Bottom of the lowest band, from local energies, in a square lattice with plane group p4gm

A particle in the infinite continuum has H = −∇² + V, where

V = C₁ + 0.4 C₂ + 0.6 C₃
C₁ = cos x cos y
C₂ = sin 2x sin y − sin x sin 2y
C₃ = cos 2x cos 2y

Lengths are in units of a/2π and energies of (2πħ/a)²/2m, for a square of side a. Reciprocal vectors G = (h, j) have integer entries, and |G|² = h² + j². Bound the least energy E₀, which is measured from V's mean.

Bounds are rounded outwards (lower ones down, upper ones up). Percentages come from the printed numbers.

Term by term V ≥ −(1×1 + 0.4×2 + 0.6×1) = −2.4, and subdividing the cell proves V ≥ v = −1.08. To improve on E₀ ≥ −1.08, write H = (∇ + ∇S)†·(∇ + ∇S) + ε, with S real and periodic. Here ε = V + ∇²S − |∇S|² is the local energy of exp(−S). The first term is nonnegative and annihilates exp(−S), so min ε ≤ E₀ ≤ max ε (Barta).

Build S from C₁, C₂ and C₃. Each symmetrized wave C below has −∇²C = tC, so its coefficient in ∇Cᵢ·∇Cⱼ is that in CᵢCⱼ times (tᵢ + tⱼ − t)/2.

wave | t | size at most
C₁ | 2 | 1
C₂ | 5 | 2
C₃ | 8 | 1
C₄ = cos 2x + cos 2y | 4 | 2
C₅ = cos 3x cos y + cos x cos 3y | 10 | 2
C₆ = sin 3x sin 2y − sin 2x sin 3y | 13 | 2
C₇ = cos 4x + cos 4y | 16 | 2
C₈ = sin 4x sin y − sin x sin 4y | 17 | 2
C₉ = cos 3x cos 3y | 18 | 1
C₁₀ = cos 4x cos 2y + cos 2x cos 4y | 20 | 2
C₁₁ = sin 4x sin 3y − sin 3x sin 4y | 25 | 2
C₁₂ = cos 4x cos 4y | 32 | 1

C₁² = 1/4 + (1/4) C₄ + (1/4) C₃, so |∇C₁|² = 1/2 − (1/2) C₃
C₁C₂ = −(1/4) C₂ + (1/4) C₆, so ∇C₁·∇C₂ = −(1/4) C₂ − (3/4) C₆
C₁C₃ = (1/4) C₁ + (1/4) C₅ + (1/4) C₉, so ∇C₁·∇C₃ = C₁ − C₉
C₂² = 1/2 − (1/2) C₁ − (1/4) C₄ + (1/2) C₅ − (1/4) C₇ − (1/2) C₉ + (1/4) C₁₀, so |∇C₂|² = 5/2 − 2 C₁ − (3/4) C₄ + (3/4) C₇ + 2 C₉ − (5/4) C₁₀
C₂C₃ = −(1/4) C₈ + (1/4) C₁₁, so ∇C₂·∇C₃ = (1/2) C₈ − (3/2) C₁₁
C₃² = 1/4 + (1/4) C₇ + (1/4) C₁₂, so |∇C₃|² = 2 − 2 C₁₂

For S = s₁C₁ + s₂C₂ + s₃C₃, ε has mean −0.5 s₁² − 2.5 s₂² − 2 s₃², and its terms include C₁ times 1 − 2 s₁ − 2 s₁s₃ + 2 s₂², C₂ times 0.4 − 5 s₂ + 0.5 s₁s₂ and C₃ times 0.6 − 8 s₃ + 0.5 s₁².

The coefficients 0.5, 0.08 and 0.075 would make ∇²S cancel V. Tuned for a term-by-term estimate, S = 0.46 C₁ + 0.084 C₂ + 0.088 C₃ gives
ε = −0.138928 + 0.013152 C₁ − 0.00068 C₂ + 0.0018 C₃ + 0.005292 C₄ + 0.05796 C₆ − 0.005292 C₇ − 0.007392 C₈ + 0.066848 C₉ + 0.00882 C₁₀ + 0.022176 C₁₁ + 0.015488 C₁₂.
The waves add up to at most 0.3126 in size, so E₀ ≥ −0.452.

Tuned for the true minimum, S = 0.41 C₁ + 0.077 C₂ + 0.073 C₃ gives
ε = −0.1095305 + 0.131998 C₁ + 0.030785 C₂ + 0.10005 C₃ + 0.00444675 C₄ + 0.047355 C₆ − 0.00444675 C₇ − 0.005621 C₈ + 0.048002 C₉ + 0.00741125 C₁₀ + 0.016863 C₁₁ + 0.010658 C₁₂.
At (0, π/2), ε ≈ −0.208, and subdivision proves −0.221 ≤ ε ≤ 0.20 everywhere.

Since min ε is concave in S, it can be maximized numerically, and then proved by subdivision. The listed waves join S in order of their terms' sizes in the last ε above. The shortfall is measured from the upper end of −0.13971759 ≤ E₀ ≤ −0.13971757, which Ritz's method and a Schur complement give in 476 fully symmetric functions (the ground state is positive, so it has that symmetry).

waves in S | rounded coefficients of C₁, C₂, C₃ | E₀ ≥ | relative shortfall | time
C₁, C₂ and C₃ | 0.41, 0.078, 0.073 | −0.219 | 57% | 15 ms
+ C₆, C₉ | 0.45, 0.079, 0.083 | −0.186 | 33% | 44 ms
+ C₈, C₁₀, C₁₁ | 0.45, 0.082, 0.086 | −0.155 | 11% | 81 ms
+ C₄, C₅, C₇, C₁₂ | 0.46, 0.083, 0.087 | −0.1462 | 4.6% | 0.1 s
+ 12 more from the previous row's ε | 0.46, 0.083, 0.088 | −0.14002 | 0.22% | 0.3 s
+ 24 more from the previous row's ε | 0.46, 0.083, 0.088 | −0.1397202 | 0.0019% | 2.6 s

Second-order perturbation theory gives −1²×(1/4)/2 − 0.4²×(1/2)/5 − 0.6²×(1/4)/8 ≈ −0.1523, which is provably too low, by about 9.0% of |E₀|.

Scale V by λ, and compare the first row's bound and relative shortfall with those of the Schur complement on the 5 functions of least t, which lowers λV among the rest to a floor proved afresh for each λ. Barta's bounds use the unrounded coefficients.

λ | E₀ at most | floor of λV | rounded coefficients in S | Barta | Schur
0.25 | −0.009355390 | −0.27 | 0.12, 0.020, 0.019 | −0.01584 (69%) | −0.009355473 (0.00089%)
1 | −0.13971757 | −1.08 | 0.41, 0.078, 0.073 | −0.219 (57%) | −0.139781 (0.045%)
4 | −1.568 | −4.32 | 0.92, 0.25, 0.23 | −1.95 (24%) | −1.590 (1.4%)
16 | −10.70 | −17.3 | 1.7, 0.61, 0.59 | −11.67 (9.1%) | −13.7 (28%)

Barta's bound is the higher only at λ = 16.